Testing the harmonic approximation for a quartic potential on the line

(a) A particle on the line has H = −d²/dx² + V with V = x⁴/4 − |x|³ + 2x² (ħ²/2m = 1). E₀ is its lowest energy among odd states. Let C be the estimate of E₀ from the harmonic approximation at the minimum of V. Prove or refute the claim E₀ ≥ C.
(b) As in (a), with V = x⁴/2 − |x|³ + 2x².
(c) As in (a), with V = x⁴ − |x|³ + 2x².

Bounds are rounded outwards (lower ones down, upper ones up), and in the proof C is rounded towards E₀. Gaps and percentages come from the rounded numbers as printed.

(a) Writing ψ = xf(|x|) makes f a radial function in 3 dimensions, with ∇²f = f″ + 2f′/x and weight x². Below, x stands for |x|.

V is least at x = 0, where V ≈ 2x², a 3-dimensional oscillator. So C = 3√2 > 4.2426.

The state f = e^(−a²x²/2) has ⟨xⁿ⁺²⟩/⟨xⁿ⟩ = (n + 3)/(2a²) and ⟨x⟩ = 2/(√π·a), and kinetic energy 3a²/2. So ⟨H⟩ = 3a²/2 + 15/(16a⁴) − 4/(√π·a³) + 3/a², which has a minimum near a = 0.998, and a = 1 gives E₀ ≤ 3/2 + 15/16 − 4/√π + 3 = 87/16 − 4/√π < 3.1808. That is less than C, so the claim is false.

A valid lower bound. For real W(x), integrating ‖f′ + Wf‖² by parts gives H = A†A + U, with A = d/dx + W and U = V + div W − W², where div W = W′ + 2W/x (it is enough to treat f that vanish near x = 0). As A†A ≥ 0, E₀ ≥ inf U, and a number lies under U if the difference can be written with no negative term. With W = bx + a, U = x⁴/4 − x³ + (2 − b²)x² − 2abx + 3b − a² + 2a/x, and inf U is largest near a = 0.0774 and b = 0.910. For W = 9x/10 + 7/80,
  div W = 27/10 + 7/(40x) and W² = 81x²/100 + 63x/400 + 49/6400
  U = x⁴/4 − x³ + 119x²/100 − 63x/400 + 17231/6400 + 7/(40x)
  x(U − 25/8) = x⁵/4 − x⁴ + 119x³/100 − 63x²/400 − 2769x/6400 + 7/40 = (x − 2/3)²[(1/4)x(x − 5/3)² + (1/6)(x − 227/150)² + 313/30000] + 119x/20736 + 7/9720 ≥ 0
so E₀ ≥ 25/8 = 3.125.

So 3.1250 ≤ E₀ ≤ 3.1808, a gap of 1.8% of the height above the bottom of the well. Numerically (uncertified) E₀ ≈ 3.17957. On the same scale the lower bound misses it by 1.7%, and the upper by 0.039%. C ≈ 4.24264 lies above the numerical E₀ by 33% of that scale.

(b) V is least at x = 0, where V ≈ 2x², a 3-dimensional oscillator. So C = 3√2 > 4.242.

The state f = e^(−a²x²/2) has ⟨xⁿ⁺²⟩/⟨xⁿ⟩ = (n + 3)/(2a²) and ⟨x⟩ = 2/(√π·a), and kinetic energy 3a²/2. So ⟨H⟩ = 3a²/2 + 15/(8a⁴) − 4/(√π·a³) + 3/a², which has a minimum near a = 1.17, and a = 6/5 gives E₀ ≤ 54/25 + 3125/3456 − 125/(54√π) + 25/12 < 3.842. That is less than C, so the claim is false.

A valid lower bound. With W = ax, U = x⁴/2 − x³ + (2 − a²)x² + 3a, and inf U is largest near a = 1.25. For W = 5x/4,
  div W = 15/4 and W² = 25x²/16
  U = x⁴/2 − x³ + 7x²/16 + 15/4
  U − 92/25 = x⁴/2 − x³ + 7x²/16 + 7/100 = (x − 11/10)²(x²/2 + x/10 + 59/1700) + (121/6800)(x − 69/55)² ≥ 0
so E₀ ≥ 92/25 = 3.68.

So 3.680 ≤ E₀ ≤ 3.842, a gap of 4.2% of the height above the bottom of the well. Numerically (uncertified) E₀ ≈ 3.8278. On the same scale the lower bound misses it by 3.9%, and the upper by 0.37%. C ≈ 4.2426 lies above the numerical E₀ by 11% of that scale.

(c) V is least at x = 0, where V ≈ 2x², a 3-dimensional oscillator. So C = 3√2 < 4.243.

With W = bx² + ax, U = (1 − b²)x⁴ − (2ab + 1)x³ + (2 − a²)x² + 4bx + 3a, and inf U is largest near a = 1.46 and b = 0.179. For W = x²/8 + 3x/2,
  div W = x/2 + 9/2 and W² = x⁴/64 + 3x³/8 + 9x²/4
  U = 63x⁴/64 − 11x³/8 − x²/4 + x/2 + 9/2
  U − 69/16 = 63x⁴/64 − 11x³/8 − x²/4 + x/2 + 3/16 = (63/64)(x² − 44x/63 − 2/5)² + (1/48)(x − 6/5)² + 23x²/630 ≥ 0
so E₀ ≥ 69/16 > 4.312. That exceeds C, so the claim is true here.

Upper bound. The mean energy of any trial state is at least E₀. The state f = e^(−a²x²/2) has ⟨xⁿ⁺²⟩/⟨xⁿ⟩ = (n + 3)/(2a²) and ⟨x⟩ = 2/(√π·a), and kinetic energy 3a²/2. So ⟨H⟩ = 3a²/2 + 15/(4a⁴) − 4/(√π·a³) + 3/a², which has a minimum near a = 1.33, and a = 4/3 gives E₀ ≤ 8/3 + 1215/1024 − 27/(16√π) + 27/16 < 4.589.

So 4.312 ≤ E₀ ≤ 4.589, a gap of 6.1% of the height above the bottom of the well. Numerically (uncertified) E₀ ≈ 4.5678. On the same scale the lower bound misses it by 5.6%, and the upper by 0.46%. C ≈ 4.2426 lies below the numerical E₀ by 7.1% of that scale.